Sums of squares for the Kitaev ladder in a field

Each cell n ∈ ℤ has two spins ½, with Pauli matrices (Xₙ, Yₙ, Zₙ) and (X′ₙ, Y′ₙ, Z′ₙ), and

H = Σₙ [−X′ₙXₙ₊₁ − YₙY′ₙ₊₁ + 2 ZₙZ′ₙ − 1.5 (Zₙ + Z′ₙ)].

Bound the ground-state energy per cell, e, by writing H as a constant plus squares.

Bounds are rounded outwards (lower ones down, upper ones up). Gaps come from the printed numbers.

Term by term, e ≥ −7. Anticommuting terms do better: (−X′₁X₂ − Y₂Y′₃ + 2Z₂Z′₂)² = 6, which leaves −1.5Z₁ and −1.5Z′₁, so e ≥ −1.5 − 1.5 − √6 ≥ −5.450.

A square A†A has a nonnegative mean, and a Pauli string's lies in [−1, 1]. Write ≃ for equality once summed over translates.
A = 4 − 3Z′₂ + 4Z₂Z′₂ − 2X′₂X₃ − 2Y₁Y′₂ has A†A = 49 − 24Z₂ − 24Z′₂ + 32Z₂Z′₂ − 16X′₂X₃ − 16Y₁Y′₂ ≃ 49 − 24Z₁ − 24Z′₁ + 32Z₁Z′₁ − 16X′₁X₂ − 16Y₁Y′₂.
The summand of H is then ≃ 0.0625 A†A − 3.0625, so e ≥ −3.0625.

A better choice:
B = 7 − 8Z₂ − 5Z′₂ + 3iX′₁Y₂ + 4Z₂Z′₂ has B†B = 163 − 152Z₂ − 134Z′₂ − 48X′₁X₂ + 136Z₂Z′₂ + 24X′₁X₂Z′₂ ≃ 163 − 152Z₁ − 134Z′₁ + 136Z₁Z′₁ − 48X′₁X₂ + 24X′₁X₂Z′₂.
C = 11 − 4Z′₂ − 2iX′₁Y₂ + 8Z₂Z′₂ − 5X′₂X₃ − 8Y₁Y′₂ has C†C = 294 − 64Z₂ − 88Z′₂ + 176Z₂Z′₂ − 110X′₂X₃ − 176Y₁Y′₂ − 32X′₁X₂Z′₂ ≃ 294 − 64Z₁ − 88Z′₁ + 176Z₁Z′₁ − 110X′₁X₂ − 176Y₁Y′₂ − 32X′₁X₂Z′₂.
The summand of H is then ≃ 0.00754 B†B + 0.00554 C†C − 2.85778 + 0.00064 Z₁ − 0.00212 Z′₁ − 0.00048 Z₁Z′₁ − 0.02868 X′₁X₂ − 0.02496 Y₁Y′₂ − 0.00368 X′₁X₂Z′₂, so e ≥ −2.91834, after subtracting the sizes of the leftover strings.

Matrix-product states of bond dimension χ give e ≤ −2.368 (χ = 2), −2.553 (χ = 4), −2.573 (χ = 8), −2.579 (χ = 16) and −2.581 (χ = 32). From its unrounded means, the best has ⟨B†B⟩ = 18.2 and ⟨C†C⟩ = 29.6. With their weights these contribute 0.137 + 0.164 = 0.301 to its excess of about 0.337 over −2.91834, and the leftover strings the rest. The best product state found has −2.125, which puts the correlation energy at about 0.456. Gaps to −2.581 below are fractions of that.

A semidefinite program finds the best squares built from all strings, of limited length, in a window of sites (ordered 1, 1′, 2, …), with leftover terms of H bounded by their size:

most factors | most sites spanned | window | strings | e ≥ | gap | time
1 | 1 | 4 | 13 | −4.448 | 409% | 0.01 s
1 | 1 | 12 | 37 | −4.206 | 356% | 0.02 s
2 | 2 | 4 | 40 | −3.168 | 129% | 0.01 s
2 | 2 | 10 | 112 | −2.729 | 32% | 0.05 s
2 | 3 | 6 | 100 | −2.710 | 28% | 0.04 s
3 | 3 | 4 | 112 | −3.168 | 129% | 0.03 s
3 | 3 | 6 | 208 | −2.686 | 23% | 0.2 s
2 | 3 | 10 | 184 | −2.697 | 25% | 0.2 s
3 | 3 | 8 | 304 | −2.676 | 21% | 1 s
3 | 4 | 6 | 397 | −2.673 | 20% | 0.7 s
4 | 4 | 6 | 640 | −2.672 | 20% | 2 s

So −2.672 ≤ e ≤ −2.581. The lower bound comes from the row (4, 4, 6), by a separate certificate that is not printed.

uncertified mean | best row's optimum | trial state
X′ₙXₙ₊₁ | 0.524 | 0.447
YₙY′ₙ₊₁ | 0.521 | 0.447
ZₙZ′ₙ | −0.461 | −0.587
Zₙ | 0.235 | 0.171
Z′ₙ | 0.235 | 0.171
X′ₙXₙ₊₁Z′ₙ₊₁ | 0.307 | 0.228